Delsarte–Yudin and Cohn–Woo three-point bounds for 53 particles on the sphere S⁷ with the Coulomb repulsion 1/r

N = 53 classical particles lie on the unit sphere in ℝ⁸, and r is the chord between two. The energy E sums 1/r over all 1378 pairs, and E₀ is its minimum.

Bounds are rounded outwards (lower ones down, upper ones up). The percentages that pairs and triples leave or close come from the printed bounds, and shares of the slack are rounded so that they add up.

With t = x·y = 1 − r²/2, a pair has f(t) = 1/(2 − 2t)^(1/2). The zonal polynomials of S⁷ are P₁ = t, P₂ = (8t² − 1)/7, P₃ = (10t³ − 3t)/7, P₄ = (40t⁴ − 20t² + 1)/21, P₅ = (56t⁵ − 40t³ + 5t)/21, … By the addition theorem, each structure factor S_k = 1 + (2/53) Σ_pairs P_k(t) is a sum of squares. For h = Σ c_k P_k,
E = 1404.5 c₀ − 26.5 h(1) + Σ_pairs (f − h) + 26.5 Σ_(k≥1) c_k S_k,
so E₀ ≥ 1404.5 c₀ − 26.5 h(1) if h ≤ f and c₁, c₂, … ≥ 0.

Where should h touch f? The uniform moments are ⟨t^j⟩ = 0, 1/8, 0, 3/80, 0, … If S₁ to S_m vanished, a particle's 52 partners would have Σ t^j = 53⟨t^j⟩ − 1 = −1, 45/8, −1, 79/80, −1, … up to j = m. Rule m, the Gauss or Radau quadrature for these sums, puts w partners at each root t of a polynomial. As f's derivatives are nonnegative, its Hermite interpolant there is an h ≤ f. Each has c_k ≥ 0, and proves E₀ ≥ 26.5 Σ w f. The last column is the rule's own 1 + Σ w P_(m+1)(t), which no real configuration can make negative. All entries are calculated from the unrounded t and w.
m | polynomial | t (w) | f(t) | lower bound | S_(m+1)
1 | 52t + 1 | −0.019 (52) | 0.7004 | 965.1 | −6.4
2 | (t + 1)(408t − 37) | −1 (5.24), 0.091 (46.76) | 0.5000, 0.7415 | 988.2 | −6.0
3 | 352t² + 56t − 37 | −0.413 (21.3), 0.254 (30.7) | 0.5948, 0.8188 | 1001.87 | −0.45
4 | (t + 1)(370t² + 38t − 37) | −1 (0.4), −0.372 (22.59), 0.269 (29) | 0.5000, 0.6037, 0.8271 | 1002.476 | 1.3
At m = 5, 90t³ + 280t² + 29t − 28 has a root outside (−1, 1). Rule 4 has S₆ = 2.5, S₇ = 0.12, S₈ = 0.84, S₉ = 0.82, S₁₀ = 1.6, and nothing negative up to k = 18, so by duality those degrees add nothing.

For an explicit h of degree 4, round the nodes to −1, −0.4, −0.4, 0.3, 0.3 (doubled where h is tangent). Calculated unrounded and shown to 6 decimals, f's divided differences are
order 0: 0.5, 0.597614, 0.597614, 0.845154, 0.845154
order 1: 0.162691, 0.213434, 0.353629, 0.603682
order 2: 0.084572, 0.200278, 0.357219
order 3: 0.089005, 0.224201
order 4: 0.103997
h = 0.5 + 0.162691(t + 1) + 0.084572(t + 1)(t + 0.4) + 0.089005(t + 1)(t + 0.4)² + 0.103997(t + 1)(t + 0.4)²(t − 0.3)
= 0.705768 + 0.353224t + 0.288459t² + 0.245t³ + 0.103997t⁴
= 0.745726 + 0.426724 P₁ + 0.297901 P₂ + 0.1715 P₃ + 0.054598 P₄.
Here f − h = (t + 1)(t + 0.4)²(t − 0.3)² f⁽⁵⁾(ξ)/120 ≥ 0, h(1) = 1.696449 and E₀ ≥ 1002.41.

Could real particles follow rule 4? Call its shells A, B, C. The polynomials ℓ_a = Σ ℓ_ak P_k that are 1 on shell a and 0 on the others are 0.0314 + 0.1288 P₁ + 1.0975 P₂, 0.3578 − 1.8158 P₁ − 2.1736 P₂, 0.6109 + 1.687 P₁ + 1.0761 P₂. Sums of their products would be uniform averages, so a pair in shell c, at t, would carry 53 Σ ℓ_ak ℓ_bk P_k(t)/n_k − ℓ_a(1)δ_bc − ℓ_b(1)δ_ac triangles with the other sides a and b, where n_k = 1, 8, 35 counts harmonics. The table uses the unrounded t and ℓ, and takes each triangle on one of its sides.
ab on c | Gram determinant | count
AA on A | −4 | −0.749
AB on A | −1.882 | 2.164
AC on A | −0.534 | −2.01
BB on A | −0.553 | −7.906
BC on A | −0.011 | 28.335
CC on A | −0.289 | 2.678
BB on B | 0.483 | 6.035
BC on B | 0.726 | 15.7
CC on B | 0.663 | 12.797
CC on C | 0.822 | 17.998
The count is negative for AA on A, AC on A and BB on A. The count is positive, although a negative determinant forbids the triangle, for AB on A, BC on A and CC on A.

For three distinct particles x, y, z let u = x·y, v = x·z, p = y·z − uv and q = (1 − u²)(1 − v²). The zonal polynomials of the azimuths about x become Q₀ = 1, Q₁ = p, Q₂ = (7p² − q)/6, Q₃ = (3p³ − pq)/2, Q₄ = (33p⁴ − 18p²q + q²)/16, Q₅ = (143p⁵ − 110p³q + 15pq²)/48, … Averaged over triples, M_k[i, j] = 51⟨u^i v^j Q_k⟩ + ⟨u^(i+j) (1 − u²)^k⟩ is positive semidefinite, by the same addition theorem, and the Gram determinant requires q ≥ p². A semidefinite program adds this up to total degree D, and interval arithmetic verifies its bound.
D | moments | nearest shells t (w) with w > 0.06, uncertified | lower bound | seconds
8 | 40 | −1 (0.3), −0.85 (0.3), −0.37 (22.5), 0.27 (28.9) | 1002.549 | 0.7
10 | 66 | −1 (0.1), −0.83 (0.7), −0.37 (20.4), −0.17 (2.5), 0.27 (28.3) | 1002.623 | 2.2
12 | 101 | …, −0.86 (0.2), −0.54 (5.3), −0.31 (18), 0.11 (1.6), 0.28 (26.7) | 1002.672 | 5.0
14 | 146 | …, −0.58 (3.3), −0.34 (18.2), −0.09 (2.3), 0.18 (4.6), 0.29 (23.4) | 1002.700 | 15
16 | 203 | …, −0.39 (8.7), −0.28 (10.9), 0.11 (1.9), 0.27 (21.2), 0.33 (5.4) | 1002.706 | 32

The best of 1000 numerical descents has, numerically, 10 kinds of site, with t from −0.673 to 0.393. Its verified energy gives 1002.706 ≤ E₀ ≤ 1003.041. Random positions average 1037.02, so the correlation energy (the amount that the upper bound saves) is 33.98. Pairs alone leave 1.7% of the correlation energy. Triples close 12.9% of that at D = 8, 26.0% at D = 10, 34.7% at D = 12, 39.6% at D = 14 and 40.7% at D = 16, leaving 0.99%.

At D = 10 the gain over pairs (uncertified) falls to 84% without M₀, 17% without M₁, 40% without M₂ and 33% without M₃. It stays above 95% without any one of q ≥ p², M₄ and M₅. At D = 16, S₁ to S₆ are 0, 0.00025, 0, 0.033, 1.5, 2.0 in the relaxed optimum (where 0 means under 10⁻⁴) and 3.4×10⁻⁸, 0.00080, 0.0081, 0.060, 1.7, 1.5 in the trial. On the trial, the certificate's slack comes from penalized triangles (32%), M₃ (26%), M₂ (20%), M₄ (11%), M₀ (6%) and smaller terms (5%). No pair's slack can exceed the gap, so interval bounds on it show that a ground state has every r ≥ 0.26.